Sturmian bounds for BeLiH₄¹⁰⁺ as a piece of the simple cubic lattice

Nuclei 1–6, of charges 1, 4, 1, 1, 3, 1, are fixed at (0,0,1), (0,1,0), (0,1,1), (1,1,1), (1,2,1) and (2,1,1), in units of 0.5. An electron in ℝ³, at distances r₁, …, r₆ from them, has H = −½Δ − 1/r₁ − 4/r₂ − 1/r₃ − 1/r₄ − 3/r₅ − 1/r₆ in atomic units. We enclose its ground energy E.

Bounds are rounded outwards (lower ones down, upper ones up), and the ratios Mv/v up for E's lower bound and down for its upper one. Gaps and percentages of −E come from the printed bounds.

The point group is C₁, and no two sites are equivalent. The table gives the distances Rᵢⱼ, the potential of the other charges Zⱼ, and ⟨H⟩ (rounded up) in each nucleus's own 1s orbital. Distances, overlaps and matrices are shown rounded, but used unrounded.
site | to 1 | to 2 | to 3 | to 4 | to 5 | to 6 | Σ Zⱼ/Rᵢⱼ | 1s energy
1 | 0 | 0.707 | 0.5 | 0.707 | 1.12 | 1.12 | 12.6 | −8.30
2 | 0.707 | 0 | 0.5 | 0.707 | 0.866 | 1.12 | 9.19 | −17.0
3 | 0.5 | 0.5 | 0 | 0.5 | 0.707 | 1 | 17.2 | −9.08
4 | 0.707 | 0.707 | 0.5 | 0 | 0.5 | 0.5 | 17.1 | −9.11
5 | 1.12 | 0.866 | 0.707 | 0.5 | 0 | 0.707 | 10.3 | −14.3
6 | 1.12 | 1.12 | 1 | 0.5 | 0.707 | 0 | 11.7 | −8.06
Site 2 gives E ≤ −17.0, and merging all 11 units of charge gives E ≥ −60.5.

In the inner product of −½Δ + k²/2, k/rᵢ = Σₙ Pᵢₙ/n, where Pᵢₙ projects on the n² Sturmians of shell n about site i (hydrogen orbitals, all with exponent k). So H ≥ −k²/2 exactly when K = Σ ZᵢPᵢₙ/n is at most k (Birman–Schwinger). Past shell N, replacing 1/n by 1/(N+1) raises K and gives a lower bound on E, while replacing it by 0 gives an upper bound. As Σₙ Pᵢₙ = 1, either leaves a finite matrix.

For N = 1, K ≤ 5.5 + ½Σ ZᵢPᵢ₁, and that sum's nonzero eigenvalues are those of Mᵢⱼ = S(Rᵢⱼ)Zⱼ, with the overlap S(R) = (1+kR)e^(−kR). For a positive v, the top one lies between the least and greatest (Mv)ᵢ/vᵢ (Collatz–Wielandt). At k = 7.6, S(0.5) = 0.107, S(0.707) = 0.030, S(0.866) = 0.011, S(1) = 0.0043 and S(1.12) = 0.0019. Here are M and a v:
M | 1 | 2 | 3 | 4 | 5 | 6 | v | Mv/v
1 | 1 | 0.118 | 0.107 | 0.030 | 0.006 | 0.002 | 1 | 1.263
2 | 0.030 | 4 | 0.107 | 0.030 | 0.032 | 0.002 | 1 | 4.200
3 | 0.107 | 0.430 | 1 | 0.107 | 0.089 | 0.004 | 1 | 1.738
4 | 0.030 | 0.118 | 0.107 | 1 | 0.322 | 0.107 | 1 | 1.685
5 | 0.002 | 0.042 | 0.030 | 0.107 | 3 | 0.030 | 1 | 3.211
6 | 0.002 | 0.008 | 0.004 | 0.107 | 0.089 | 1 | 1 | 1.211
So K ≤ 5.5 + 4.200/2 ≤ 7.6, and E ≥ −28.88.
For the upper bound, K ≥ Σ ZᵢPᵢ₁. At k = 4.4, S(0.5) = 0.355, S(0.707) = 0.183, S(0.866) = 0.106, S(1) = 0.066 and S(1.12) = 0.043. Here are M and a v:
M | 1 | 2 | 3 | 4 | 5 | 6 | v | Mv/v
1 | 1 | 0.733 | 0.355 | 0.183 | 0.130 | 0.043 | 2 | 5.130
2 | 0.183 | 4 | 0.355 | 0.183 | 0.319 | 0.043 | 8 | 4.416
3 | 0.355 | 1.418 | 1 | 0.355 | 0.549 | 0.066 | 4 | 4.708
4 | 0.183 | 0.733 | 0.355 | 1 | 1.064 | 0.355 | 3 | 4.730
5 | 0.043 | 0.426 | 0.183 | 0.355 | 3 | 0.183 | 3 | 4.824
6 | 0.043 | 0.173 | 0.066 | 0.355 | 0.549 | 1 | 1 | 5.447
So K reaches 4.416 ≥ 4.4, and E ≤ −9.68.

More shells, with k tuned, give these bounds in interval arithmetic.
N | functions | tail 11/(N+1) | lower | upper | gap/(−E) | time
1 | 6 | 11/2 | −28.3 | −9.9 | 103% | 40 ms
2 | 30 | 11/3 | −20.9 | −13.6 | 41% | 40 ms
3 | 84 | 11/4 | −18.9 | −16.3 | 15% | 50 ms
4 | 180 | 11/5 | −18.4 | −17.2 | 6.7% | 80 ms
6 | 546 | 11/7 | −18.10 | −17.73 | 2.1% | 0.3 s
8 | 1224 | 11/9 | −18.02 | −17.84 | 1.0% | 1.6 s
9 | 1710 | 11/10 | −18.01 | −17.87 | 0.78% | 3.3 s
From N = 6 to 9 the gap falls like N^−2.4. The upper bound passes site 2's −17.0 by N = 4. An uncertified Ritz calculation in 321 Gaussians gives −17.95.

A cut only misprices the weight beyond it. Here, uncertified, are the N = 9 trial state's weights ⟨Pᵢₙ⟩ in percent, the Gaussians' ⟨1/rᵢ⟩ = −∂E/∂Zᵢ, and the same derivative of the N = 2 lower bound.
site | n=1 | 2 | 3 | 4 | 5 | 6 | n>6 | ⟨1/rᵢ⟩ | at N=2
1 | 4.1 | 22.1 | 39.9 | 20.8 | 4.1 | 2.7 | 6.3 | 1.47 | 2.07
2 | 65.6 | 22.3 | 8.4 | 2.3 | 0.6 | 0.3 | 0.5 | 3.42 | 5.66
3 | 22.1 | 45.6 | 21.7 | 3.7 | 2.7 | 1.3 | 2.9 | 2.24 | 2.50
4 | 14.0 | 33.7 | 29.4 | 11.0 | 4.2 | 2.4 | 5.3 | 1.86 | 2.15
5 | 11.5 | 19.8 | 28.8 | 21.2 | 7.1 | 3.8 | 7.8 | 1.61 | 2.09
6 | 1.1 | 8.2 | 23.2 | 28.8 | 17.1 | 6.8 | 14.8 | 1.08 | 1.96
So ⟨−½Δ⟩ ≈ −17.95 + 1.47 + 4×3.42 + 2.24 + 1.86 + 3×1.61 + 1.08 ≈ 7.2. Cutting only some sites from 6 shells to 2 drops the lower bound from −18.10 to −19.07 for {5} (5.4% of −E), −18.53 for {6} (2.4%), −18.31 for {1} (1.2%), −18.27 for {4} (0.95%), −18.20 for {2} (0.56%) and −18.19 for {3} (0.50%).

Changing the charge of {5}, at N = 6:
charge | E
0.75 | [−14.97, −14.65]
1.5 | [−15.95, −15.60]
2.25 | [−16.97, −16.61]
3 | [−18.10, −17.73]
3.75 | [−19.48, −19.11]
4.5 | [−21.66, −21.07]
E is concave in it, with slope −⟨1/r₅⟩. So the chords from 3 to 0.75 and 3.75 prove 1.2 ≤ ⟨1/r₅⟩ ≤ 2.34.